Ground-state phase diagram of the Ising model on the tetragonal lattice of chains

The infinite tetragonal lattice of chains consists of the integer points (x, y, z), with metric R² = 3x² + 3y² + z². Each site has a spin σ = ±1, and H = Σ J σᵢσⱼ + Σ Y σᵢσⱼσₖσₗ, counting each pair once, with couplings labelled by symmetry class. Y acts on every image of the rectangle (0,0,0), (1,0,0), (0,0,1), (1,0,1) (2 per site).

class | R² | example | pairs per site
1 | 1 | (0,0,0) to (0,0,1) | 1
2 | 3 | (0,0,0) to (1,0,0) | 2
3′ | 4 | (0,0,0) to (0,0,2), Δz = ±2 | 1

Bound the ground-state energy per site, E₀, for all real J₁, J₂, J₃′ and Y.

With spatial averages C = ⟨σᵢσⱼ⟩ and U = ⟨σᵢσⱼσₖσₗ⟩, the energy per site is E = J₁C₁ + 2J₂C₂ + J₃′C₃′ + 2YU. An inequality that holds in every state of a small cluster can be averaged over all the cluster's symmetry images. That makes it a linear constraint on these moments in any configuration, periodic or not. Below, a, b, c, … are the values on a cluster's sites, in order, and brackets give the classes of their pairs.

On the straight row a (0,0,0), b (0,0,1), c (0,0,2) [ab, bc in class 1; ac in 3′], ⟨(a−b+c)²⟩ = 3 − 4C₁ + 2C₃′ ≥ 1, as the sum is odd, so L₁ = 1 − 2C₁ + C₃′ ≥ 0.
On the sites of L₁, (a+b+c)² ≥ 1 gives L₂ = 1 + 2C₁ + C₃′ ≥ 0.
On the rectangle a (0,0,0), b (1,0,0), c (0,0,1), d (1,0,1), add these lines, whose means follow the arrows:
  −(ac + bd) → −2C₁
  abcd → U
Over 2⁴ states the least sum is −1, so L₃ = 1 − 2C₁ + U ≥ 0.
On the sites of L₃, add:
  −(ab + cd) → −2C₂
  abcd → U
Over 2⁴ states the least sum is −1, so L₄ = 1 − 2C₂ + U ≥ 0.
On the sites of L₃, add:
  ab + cd → 2C₂
  abcd → U
Over 2⁴ states the least sum is −1, so L₅ = 1 + 2C₂ + U ≥ 0.
On the sites of L₃, add:
  ac + bd → 2C₁
  abcd → U
Over 2⁴ states the least sum is −1, so L₆ = 1 + 2C₁ + U ≥ 0.

These, with the obvious 1 − C₃′ ≥ 0 and 1 − U ≥ 0, enclose a polytope with 8 vertices. As E is linear, its least value at a vertex bounds E₀ from below.

vertex | k with Lₖ = 0 | C₁ | C₂ | C₃′ | U | E
I | 1, 3, 4 | 1 | 1 | 1 | 1 | J₁ + 2J₂ + J₃′ + 2Y
II | 1, 3, 5 | 1 | −1 | 1 | 1 | J₁ − 2J₂ + J₃′ + 2Y
III | 2, 4, 6 | −1 | 1 | 1 | 1 | 2J₂ + J₃′ + 2Y − J₁
IV | 2, 5, 6 | −1 | −1 | 1 | 1 | J₃′ + 2Y − J₁ − 2J₂
V | 1, 2, 4 | 0 | 1 | −1 | 1 | 2J₂ − J₃′ + 2Y
VI | 3, 4, 5, 6 | 0 | 0 | 1 | −1 | J₃′ − 2Y
VII | 1, 2, 3, 4, 5, 6 | 0 | 0 | −1 | −1 | −J₃′ − 2Y
VIII | 1, 2, 5 | 0 | −1 | −1 | 1 | 2Y − 2J₂ − J₃′

Periodic structures realize these:
I: σ = +1 everywhere.
II: σ = −1 only where x + y ≡ 0 mod 2 (2-site cell).
III: σ = −1 only where z ≡ 0 mod 2 (2-site cell).
IV: σ = −1 only where x + y + z ≡ 0 mod 2 (2-site cell).
V: σ = −1 only where z ≡ 0, 1 mod 4 (4-site cell).
VI: σ = +1 only at (0,0,0), with periods (0,0,2), (1,1,0), (1,−1,0) (4-site cell).
VII: σ = −1 only where x + y − z ≡ 0, 1 mod 4 (4-site cell).
VIII: σ = −1 only where 2x + 2y + z ≡ 0, 1 mod 4 (4-site cell).

As all 8 are realized, the bound is always exact. A realized vertex is a ground state wherever no adjacent vertex (in brackets) is lower, for example:
VI: J₁ + 2J₂ + 4Y ≥ 0 (I), J₁ + 4Y ≥ 2J₂ (II), 2J₂ + 4Y ≥ J₁ (III), 4Y ≥ J₁ + 2J₂ (IV), J₃′ ≤ 0 (VII).
VII: J₁ + 2J₂ + 2J₃′ + 4Y ≥ 0 (I), J₁ + 2J₃′ + 4Y ≥ 2J₂ (II), 2J₂ + 2J₃′ + 4Y ≥ J₁ (III), 2J₃′ + 4Y ≥ J₁ + 2J₂ (IV), J₂ + 2Y ≥ 0 (V), J₃′ ≥ 0 (VI), 2Y ≥ J₂ (VIII).
VIII: J₁ + 2J₃′ ≥ 0 (II), 2J₃′ ≥ J₁ (IV), J₂ ≥ 0 (V), J₂ ≥ 2Y (VII).

The last table starts from the box in which each moment has its own range, and admits the Lₖ by cluster size. It counts the region's vertices and those that a structure realizes. The searches whose results were kept took 0.7 s.

inequalities | vertices | realized | relative volume
none | 16 | 4 | 4.80
up to 3 sites | 12 | 6 | 2.40
up to 4 sites | 8 | 8 | 1.00